A Delsarte–Yudin test of the harmonic frame {0, 1, 4, 15, 20} modulo 28 as a ground state of 1/r⁴ on ℂP⁴

N = 28 pure states of a system with 5 levels act as classical particles. Unit vectors x and y have the distance r = √(1 − |⟨x,y⟩|²). The energy E sums 1/r⁴ over all 378 pairs, and E₀ is its minimum. The candidate is the states with amplitudes ω^(ja)/√5, where ω = exp(2πi/28), a runs over 0, 1, 4, 15, 20, and j = 0, …, 27.

Bounds are rounded outwards (lower ones down, upper ones up). Unlike other decimals, differences from a bound (also as percentages) use its printed value.

Among the a, the differences 1, 2, …, 14 modulo 28 occur 1, 0, 1, 1, 1, 0, 0, 1, 1, 0, 1, 1, 1, 2 times. So |Σ ω^(ja)|² = 2, 8, 2, 4, 2, 8, 9, 4, 2, 8, 2, 4, 2, 1 for j = 1, …, 14, and dividing by 25 gives the squared overlaps.

With t = |⟨x,y⟩|², a pair has f(t) = 1/(1 − t)². The zonal polynomials of ℂP⁴ are P₁ = (5t − 1)/4, P₂ = (21t² − 12t + 1)/10, P₃ = (84t³ − 84t² + 21t − 1)/20, … Decimals are calculated from unrounded values, and then rounded.
t | partners n | f | P₁ | P₂ | P₃
1/25 | 1 | 625/576 | −1/5 | 173/3125 | −1129/78125
2/25 | 12 | 625/529 | −3/20 | 109/6250 | 2897/312500
4/25 | 6 | 625/441 | −1/20 | −239/6250 | 8651/312500
8/25 | 6 | 625/289 | 3/20 | −431/6250 | −2017/312500
9/25 | 2 | 625/256 | 1/5 | −187/3125 | −1591/78125
So E/N = ½ Σ n f = 20.8124. The candidate's structure factors S_k = 1 + Σ n P_k are S₁ = 0, S₂ = 1568/3125, S₃ = 92456/78125, so it's a 1-design. Any configuration's S_k are sums of squares, and for h = Σ c_k P_k,
2E/N = 28c₀ − h(1) + Σ n (f − h) + Σ_(k≥1) c_k S_k.
A bound needs h ≤ f and c₁, c₂, … ≥ 0.

In an ideal 2-design, the 27 partners would have Σt = 23/5, Σt² = 13/15. Radau quadrature puts them at 0 and the root of 69t − 13, with weights 2.58, 24.42. The divided differences of f at 0, 13/69, 13/69 are
order 0: 1, 4761/3136, 4761/3136
order 1: 8625/3136, 328509/87808
order 2: 461817/87808
Newton's products expand as
t = 1/5 + (4/5) P₁
t(t − 13/69) = 2/69 + (148/483) P₁ + (10/21) P₂
So h = 74747/43904 + (585741/153664) P₁ + (769695/307328) P₂. The slack f − h = (4761/87808)t(t − 13/69)²(125 − 97t)/(1 − t)² is nonnegative on [0, 1). Hence E₀/N ≥ (28c₀ − h(1))/2 = (28 × 74747/43904 − 25147/3136)/2, and
19.825 ≤ E₀/N ≤ 20.813.

These bounds differ by 0.988, which is 16% of the 6.19 saved over random positions. Of the slack, 0.3% comes from t = 1/25, 4.3% from t = 2/25, 0.3% from t = 4/25, 18.6% from t = 8/25, 12.8% from t = 9/25 and 63.7% from S₂. The candidate is not a ground state: numerical descent reaches a verified E/N ≤ 19.860, which is below the candidate's E/N by 0.952, or 96% of the gap. So 19.825 ≤ E₀/N ≤ 19.860.

Lower degrees give 19.6 (degree 1, contacts at 0.17).